Ten strictly correlated electrons in a dome-shaped cloud with an exponential core

In continuous three-dimensional space, ten electrons have a density ρ that is the sum of a part ∝ exp(−2r), holding 1, and a part ∝ (1 − r²/100)^(3/2) for r < 10, holding 9. Pairs at distance d repel with w = 1/d. V is the least mean repulsion of any plan, a joint distribution of the 10 positions with density ρ.

Bounds on V are rounded outwards (lower ones down, upper ones up), and percentages come from the printed numbers unless stated otherwise. Each ⟨1/r⟩_k is rounded up.

A simple plan puts electron k in the k-th concentric shell of unit charge, in a random direction. By Newton's theorem it sees the inner ones as central charges, so V ≤ Σ(k − 1)⟨1/r⟩_k ≤ 1·0.376 + 2·0.262 + 3·0.216 + 4·0.189 + 5·0.169 + 6·0.154 + 7·0.141 + 8·0.129 + 9·0.115 ≤ 7.13.

Upper bounds. The mean number N(r) within r is 1, 2, … at r = 2.00, 3.35, 4.28, 5.00, 5.64, 6.23, 6.82, 7.45, 8.19. Cut ρ into 2000 thin shells of equal weight, deal them into 200 equally likely configurations, optimize each one's angles and rotate it at random. Placing electrons at N(r) = t, 1 + t, 2 + t, … for 0 < t < 1 gives V ≤ 6.0389, the zigzag t, 2 − t, 2 + t, 4 − t, 4 + t, … gives 6.0151, and annealing the deal gives 6.0133 (8 s).

Lower bounds. Suppose w ≥ g = u(r) + u(r′) + Σ_{l≤L} K_l(r, r′) P_l(cos θ) at all radii and mutual angles θ, where each kernel K_l is positive semidefinite. Summed over all pairs and self-pairs, its term is a sum of squared multipole moments, which average at least those of ρ (zero for l > 0). So V ≥ 9∫ρu + ½∬ρρK₀ − ½Σ∫ρK_l(r, r). A semidefinite program finds g in 18 radial splines, and interval arithmetic checks it everywhere, lowering it slightly where needed. Gaps to the best plan are relative to its repulsion:
L | unknowns | V ≥ | gap | time | g at r = r′ = 5.6
0 | 171 | 4.6075 | 23% | 5 s | 0.089
1 | 342 | 5.7844 | 3.8% | 6 s | 0.125 + 0.051 cos θ
2 | 513 | 5.9639 | 0.82% | 6 s | 0.137 + 0.069 cos θ + 0.022 P₂
3 | 684 | 6.0032 | 0.17% | 8 s | 0.143 + 0.080 cos θ + 0.035 P₂ + 0.010 P₃
4 | 855 | no gain | 0.17% | 10 s | 0.143 + 0.080 cos θ + 0.035 P₂ + 0.010 P₃
Terms of g under 0.0005 in size are left out.

So 6.0032 ≤ V ≤ 6.0133. What follows is uncertified. In the best plan, multipole fluctuations account for 4% of the unrounded gap (l = 1), 25% (l = 2) and 5% (l = 3). The rest is any other l, w − g on the plan's pairs, and discretization.

The bound's derivative approximates the Kantorovich potential v = δV/δρ; a trap −v would balance the repulsion. The last three columns are averages over the best plan, for an electron at r and for the count within r:
r | N(r) | ρ | v − v(9.1) | r² × outward force | distance to nearest neighbour | count's variance
0.74 | 0.20 | 0.080 | 0.962 | 0.03 | 4.0 | 0.16
1.4 | 0.61 | 0.026 | 0.908 | 0.19 | 3.7 | 0.24
2.8 | 1.54 | 0.0076 | 0.738 | 1.08 | 3.8 | 0.25
3.9 | 2.56 | 0.0058 | 0.584 | 2.17 | 4.3 | 0.60
4.7 | 3.56 | 0.0050 | 0.474 | 2.99 | 5.0 | 0.35
5.3 | 4.46 | 0.0045 | 0.395 | 3.60 | 5.2 | 1.08
5.9 | 5.44 | 0.0038 | 0.321 | 4.19 | 5.5 | 1.09
6.5 | 6.46 | 0.0032 | 0.251 | 4.77 | 5.7 | 0.72
7.1 | 7.46 | 0.0025 | 0.186 | 5.27 | 6.2 | 0.95
7.7 | 8.37 | 0.0019 | 0.125 | 5.73 | 6.4 | 0.54
8.6 | 9.43 | 0.00097 | 0.0421 | 6.37 | 7.4 | 0.25
9.1 | 9.79 | 0.00052 | 0 | 6.68 | 7.5 | 0.17

How closely the rounded series for g follow w at r = r′ = 5.6 (rounded and not yet lowered, they can slightly exceed it):
θ | w | L = 1 | L = 2 | L = 4
15° | 0.684 | 0.174 | 0.223 | 0.260
30° | 0.345 | 0.169 | 0.211 | 0.237
45° | 0.233 | 0.161 | 0.191 | 0.207
60° | 0.179 | 0.151 | 0.169 | 0.174
75° | 0.147 | 0.138 | 0.146 | 0.146
90° | 0.126 | 0.125 | 0.126 | 0.126
105° | 0.113 | 0.112 | 0.110 | 0.112
120° | 0.103 | 0.100 | 0.100 | 0.103
150° | 0.092 | 0.081 | 0.091 | 0.092
180° | 0.089 | 0.074 | 0.090 | 0.088

Each program's dual is a relaxed pair distribution. In any plan 10 + 2⟨Σ_{i<j} P_l(cos θ)⟩ is a mean square, but these distributions need to keep it nonnegative only for l ≤ L:
l | L = 1 | L = 2 | L = 4 | plan
1 | 0.5 | 0.2 | 0.1 | 0.1
2 | −31 | 2.0 | 1.7 | 2.0
3 | 22 | −18 | 1.2 | 0.9
4 | 35 | 43 | 7 | 9
5 | −3 | −0.4 | 29 | 22
6 | −6 | 21 | 4 | 7

Some of the plan's configurations, as radii and angles from the outermost, with their repulsion before rounding:
8.6 at 0°, 8.5 at 102°, 7.7 at 129°, 5.2 at 139°, 5.2 at 71°, 5.1 at 71°, 5.1 at 135°, 4.1 at 65°, 3.6 at 60°, 0.54 at 130°: repulsion 6.02
8.3 at 0°, 8.2 at 91°, 7.2 at 135°, 6.0 at 129°, 6.0 at 79°, 5.2 at 139°, 5.1 at 68°, 3.4 at 63°, 3.3 at 58°, 0.92 at 137°: repulsion 6.03
9.0 at 0°, 7.0 at 129°, 6.8 at 135°, 6.6 at 86°, 6.3 at 82°, 5.7 at 133°, 4.4 at 68°, 4.0 at 65°, 2.6 at 44°, 1.2 at 167°: repulsion 6.02
8.6 at 0°, 7.4 at 135°, 7.4 at 135°, 6.2 at 80°, 6.2 at 80°, 5.6 at 127°, 4.4 at 71°, 4.4 at 71°, 2.2 at 37°, 1.5 at 166°: repulsion 6.02
8.1 at 0°, 7.7 at 137°, 7.7 at 136°, 6.0 at 77°, 6.0 at 77°, 5.5 at 122°, 4.6 at 74°, 4.5 at 74°, 1.9 at 165°, 1.8 at 32°: repulsion 6.02